Testing the harmonic approximation for a sech-type well on the line

(a) A particle on the line has H = −d²/dx² + V with V = 2 sech²x − 36 sech⁴x − sech⁶x (ħ²/2m = 1). E₀ is its lowest energy. Let C be the estimate of E₀ from the harmonic approximation at the minimum of V. Prove or refute the claim E₀ ≥ C.
(b) As in (a), with V = 10 sech²x − 36 sech⁴x − sech⁶x.
(c) As in (a), with V = 16 sech²x − 36 sech⁴x − sech⁶x.

Bounds are rounded outwards (lower ones down, upper ones up), and in the proof C is rounded towards E₀. Gaps and percentages come from the rounded numbers as printed.

(a) The ground state has no node, so work among even states. Put y = sech²x ∈ (0, 1], so that y′ = −2y tanh x, tanh²x = 1 − y and V = 2y − 36y² − y³.

V is least at x = 0, where V ≈ −35 + 73x², a 1-dimensional oscillator. So C = −35 + √73 > −26.456.

The state ψ = (sech x)^a has ⟨yⁿ⁺¹⟩/⟨yⁿ⟩ = 2(a + n)/(2a + 2n + 1), and kinetic energy a²/(2a + 1). So ⟨H⟩ = a²/(2a + 1) + 4a/(2a + 1) − 144a(a + 1)/((2a + 1)(2a + 3)) − 8a(a + 1)(a + 2)/((2a + 1)(2a + 3)(2a + 5)), which has a minimum near a = 7.30, and a = 7 gives E₀ ≤ 49/15 + 28/15 − 2688/85 − 1344/1615 < −27.322. That is less than C, so the claim is false.

A valid lower bound. For real W(x), integrating ‖ψ′ + Wψ‖² by parts gives H = A†A + U, with A = d/dx + W and U = V + W′ − W². As A†A ≥ 0, E₀ ≥ inf U, and a number lies under U if the difference can be written with no negative term. With W = ay tanh x, U = (2 − 2a)y + (−a² + 3a − 36)y² + (a² − 1)y³, and inf U is largest near a = 7.34. For W = 7y tanh x,
  W′ = 21y² − 14y and W² = 49y² − 49y³
  U = −12y − 64y² + 48y³
  U + 169/6 = 169/6 − 12y − 64y² + 48y³ = 48y(y − 19/20)² + (1 − y)(703/25 − 136y/5) + 7/150 ≥ 0
so E₀ ≥ −169/6 > −28.167.

So −28.167 ≤ E₀ ≤ −27.322, a gap of 11% of the zero-point energy (7.67). Numerically (uncertified) E₀ ≈ −27.3327. On the same scale the lower bound misses it by 11%, and the upper by 0.14%. C ≈ −26.4560 lies above the numerical E₀ by 11% of that scale.

(b) Put y = sech²x ∈ (0, 1], so that y′ = −2y tanh x, tanh²x = 1 − y and V = 10y − 36y² − y³.

V is least at x = 0, where V ≈ −27 + 65x², a 1-dimensional oscillator. So C = −27 + √65 > −18.9378.

The state ψ = (sech x)^a has ⟨yⁿ⁺¹⟩/⟨yⁿ⟩ = 2(a + n)/(2a + 2n + 1), and kinetic energy a²/(2a + 1). So ⟨H⟩ = a²/(2a + 1) + 20a/(2a + 1) − 144a(a + 1)/((2a + 1)(2a + 3)) − 8a(a + 1)(a + 2)/((2a + 1)(2a + 3)(2a + 5)), which has a minimum near a = 6.71, and a = 7 gives E₀ ≤ 49/15 + 28/3 − 2688/85 − 1344/1615 = −32067/1615 < −19.8557. That is less than C, so the claim is false.

A valid lower bound. With W = (a + by + ky²) tanh x, U = −a² + (a² − 2ab + a − 2b + 10)y + (2ab − 2ak − b² + 3b − 4k − 36)y² + (2ak + b² − 2bk + 5k − 1)y³ + (2bk − k²)y⁴ + k²y⁵, and inf U is largest near a = 4.46, b = 3.02 and k = −0.349. For W = (89/20 + 76y/25 − 9y²/25) tanh x,
  W′ = −163y/100 + 264y²/25 − 9y³/5 and W² = 7921/400 + 14507y/2000 − 26273y²/1250 − 10283y³/1250 + 1449y⁴/625 − 81y⁵/625
  U = −7921/400 + 2233y/2000 − 5527y²/1250 + 6783y³/1250 − 1449y⁴/625 + 81y⁵/625
  U + 1987/100 = (1 − y)[(y − 5/6)²[y(1233/625 − 81y/625) + 207/2500] + (36/625)(y − 5/12)²] ≥ 0
so E₀ ≥ −1987/100 = −19.87.

So −19.8700 ≤ E₀ ≤ −19.8557, a gap of 0.20% of the zero-point energy (7.13). Numerically (uncertified) E₀ ≈ −19.86764. On the same scale the lower bound misses it by 0.033%, and the upper by 0.17%. C ≈ −18.93774 lies above the numerical E₀ by 13% of that scale.

(c) Put y = sech²x ∈ (0, 1], so that y′ = −2y tanh x, tanh²x = 1 − y and V = 16y − 36y² − y³.

V is least at x = 0, where V ≈ −21 + 59x², a 1-dimensional oscillator. So C = −21 + √59 > −13.319.

The state ψ = (sech x)^a has ⟨yⁿ⁺¹⟩/⟨yⁿ⟩ = 2(a + n)/(2a + 2n + 1), and kinetic energy a²/(2a + 1). So ⟨H⟩ = a²/(2a + 1) + 32a/(2a + 1) − 144a(a + 1)/((2a + 1)(2a + 3)) − 8a(a + 1)(a + 2)/((2a + 1)(2a + 3)(2a + 5)), which has a minimum near a = 6.23, and a = 6 gives E₀ ≤ 36/13 + 192/13 − 2016/65 − 896/1105 = −15788/1105 < −14.287. That is less than C, so the claim is false.

A valid lower bound. With W = (a + by) tanh x, U = −a² + (a² − 2ab + a − 2b + 16)y + (2ab − b² + 3b − 36)y² + (b² − 1)y³, and inf U is largest near a = 3.79 and b = 2.89. For W = (15/4 + 59y/20) tanh x,
  W′ = 177y²/20 − 43y/20 and W² = 225/16 + 129y/16 − 5369y²/400 − 3481y³/400
  U = −225/16 + 463y/80 − 5491y²/400 + 3081y³/400
  U + 431/30 = (3081/400)y(y − 11/12)² + (63/160)(y − 5/6)² + (59/1920 − 547y/19200) ≥ 0
so E₀ ≥ −431/30 > −14.367.

So −14.367 ≤ E₀ ≤ −14.287, a gap of 1.2% of the zero-point energy (6.70). Numerically (uncertified) E₀ ≈ −14.3007. On the same scale the lower bound misses it by 0.99%, and the upper by 0.20%. C ≈ −13.3189 lies above the numerical E₀ by 15% of that scale.